Glauber dynamics of the Ising model with mixed couplings on the square bilayer

Every site of the square bilayer (each site has 4 in-plane bonds and 1 interlayer bond) has a spin + or −. A configuration's weight has a factor 5/6 per in-plane bond with equal spins and 6 per interlayer bond with equal spins. At rate 1 each site is redrawn given the rest. Bound the generator's least nonzero decay rate Δ, for all large periodic systems whose sides are multiples of 6 cells.

All bounds and ranges are rounded outwards (lower limits down, upper ones up). The percentage width comes from the printed bounds.

Dobrushin's bound. A one-site difference between two coupled copies heals at rate 1. It spreads to a neighbour no faster than its influence, the total variation by which it changes that neighbour's law. So Δ ≥ 1 − Σ influence. Throughout, outside neighbours are treated as independent, even if shared or adjacent, which only adds cases. A site's law, as one neighbour (the partner) changes, with one row for each value of its odds:
other neighbours | odds +:− without the partner | P(+) if the partner is +, − | influence (decimals rounded up)
in-plane bond:
in-plane +++, interlayer + | 125:36 | 625/841, 25/31 | 0.0633
in-plane +++, interlayer − | 125:1296 | 625/8401, 25/241 | 0.0294
in-plane ++−, interlayer + | 5:1 | 25/31, 6/7 | 11/217
in-plane ++−, interlayer − | 5:36 | 25/241, 1/7 | 66/1687
in-plane +−−, interlayer + | 36:5 | 6/7, 216/241 | 66/1687
in-plane +−−, interlayer − | 1:5 | 1/7, 6/31 | 11/217
in-plane −−−, interlayer + | 1296:125 | 216/241, 7776/8401 | 0.0294
in-plane −−−, interlayer − | 36:125 | 6/31, 216/841 | 0.0633
interlayer bond:
in-plane ++++ | 625:1296 | 625/841, 625/8401 | 0.6688
in-plane +++− | 25:36 | 25/31, 25/241 | 5250/7471
in-plane ++−− | 1:1 | 6/7, 1/7 | 5/7
in-plane +−−− | 36:25 | 216/241, 6/31 | 5250/7471
in-plane −−−− | 1296:625 | 7776/8401, 216/841 | 0.6688
With the largest influences rounded up, 1 − (4·0.0633 + 1·5/7) gives Δ ≥ 0.0325.

Pairs. Minus the generator is a sum H of projectors hₓ = 1 − (conditional average over site x), which commute unless adjacent, so H² ≥ H + Σ{h,h′} over bonds. Also {h,h′} ≥ −c(h + h′), with c the two sites' maximal correlation given the rest. The largest distinct values:
bond | their odds without each other | joint weights | c²
in-plane | 125:36, 125:36 | [[15625,5400], [5400,1296]] | 0.004005
interlayer | 1:1, 1:1 | [[6,1], [1,6]] | 35²/(7·7·7·7) = 25/49
So the largest c on each bond equals the largest influence, and this gains nothing on Dobrushin.

The coefficient of h may depend on the other sites, which h leaves alone. An exact check shows {h,h′} + ah + a′h′ ≥ 0 with these a, listed by the site's odds without its partner, for partner +, −:
in-plane bond: 125:36 → 0.064, 0.064; 125:1296 → 0.032, 0.03; 1296:125 → 0.03, 0.032; 5:1 → 0.051, 0.051; 5:36 → 0.04, 0.04; 36:5 → 0.04, 0.04; 36:125 → 0.064, 0.064; 1:5 → 0.051, 0.051
interlayer bond: 625:1296 → 0.641, 0.768; 1296:625 → 0.768, 0.641; 25:36 → 0.679, 0.748; 36:25 → 0.748, 0.679; 1:1 → 0.715, 0.715
Over its bonds, a site's a add up, for example, to 4·0.064 + 0.641 = 0.897 amid in-plane ++++, interlayer +; 0.064 + 3·0.051 + 0.679 = 0.896 amid in-plane +++−, interlayer +; 2·0.051 + 2·0.04 + 0.715 = 0.897 amid in-plane ++−−, interlayer +; 0.03 + 3·0.04 + 0.748 = 0.898 amid in-plane +++−, interlayer −; 2·0.04 + 2·0.051 + 0.715 = 0.897 amid in-plane ++−−, interlayer −; 0.03 + 3·0.04 + 0.748 = 0.898 amid in-plane +−−−, interlayer +; 0.064 + 3·0.051 + 0.679 = 0.896 amid in-plane +−−−, interlayer −. The largest possible sum is 0.898, so Δ ≥ 0.102.

Clusters. A semidefinite program shares the products in H² among the bonds and the connected sets of k sites, so that each set's Σb{h,h′} + Σah is ≥ 0 for every boundary. Then Δ ≥ 1 − Σa, summed over the sets that contain a site.
k | shapes | boundary cases | Δ ≥ (each a constant) | Δ ≥ (each a depends on the neighbours) | unknowns in the latter | seconds
2 | 2 | 51 | 0.0325 | 0.105 | 26 | 0.04
3 | 2 | 427 | 0.0749 | 0.110 | 107 | 0.6
4 | 7 | 4042 | 0.110 | 0.118 | 299 | 47
Without the positive products of non-neighbours, k = 4 gives 0.118.

Upper bound. Δ ≤ ⟨H²⟩/⟨H⟩ for any test function. Take Σεₓuₓ, with u = 1, −1 on +, − and ε changing sign across in-plane bonds only. With dₓ = hₓuₓ, the ratio is 1 + 2Σ_bonds Re(ε*ε′)⟨dd′⟩/Σ_sites |ε|²⟨d²⟩. Each average lies between its extremes over all boundary conditions of a surrounding patch:
patch | ⟨d²⟩ | ⟨dd′⟩ in-plane | ⟨dd′⟩ interlayer | Δ ≤
10 sites (0.02 s) | 0.431 to 0.493 | 0.0167 to 0.0245 | −0.332 to −0.312 | 0.232
14 sites (0.03 s) | 0.45 to 0.47 | 0.0183 to 0.0217 | −0.33 to −0.317 | 0.170
20 sites (0.5 s) | 0.456 to 0.468 | 0.0194 to 0.0202 | −0.328 to −0.322 | 0.147
Per cell, the last is 1 + (−8·0.0194 − 2·0.322)/(2·0.468). So 0.118 ≤ Δ ≤ 0.147, a width of 20% of the upper bound.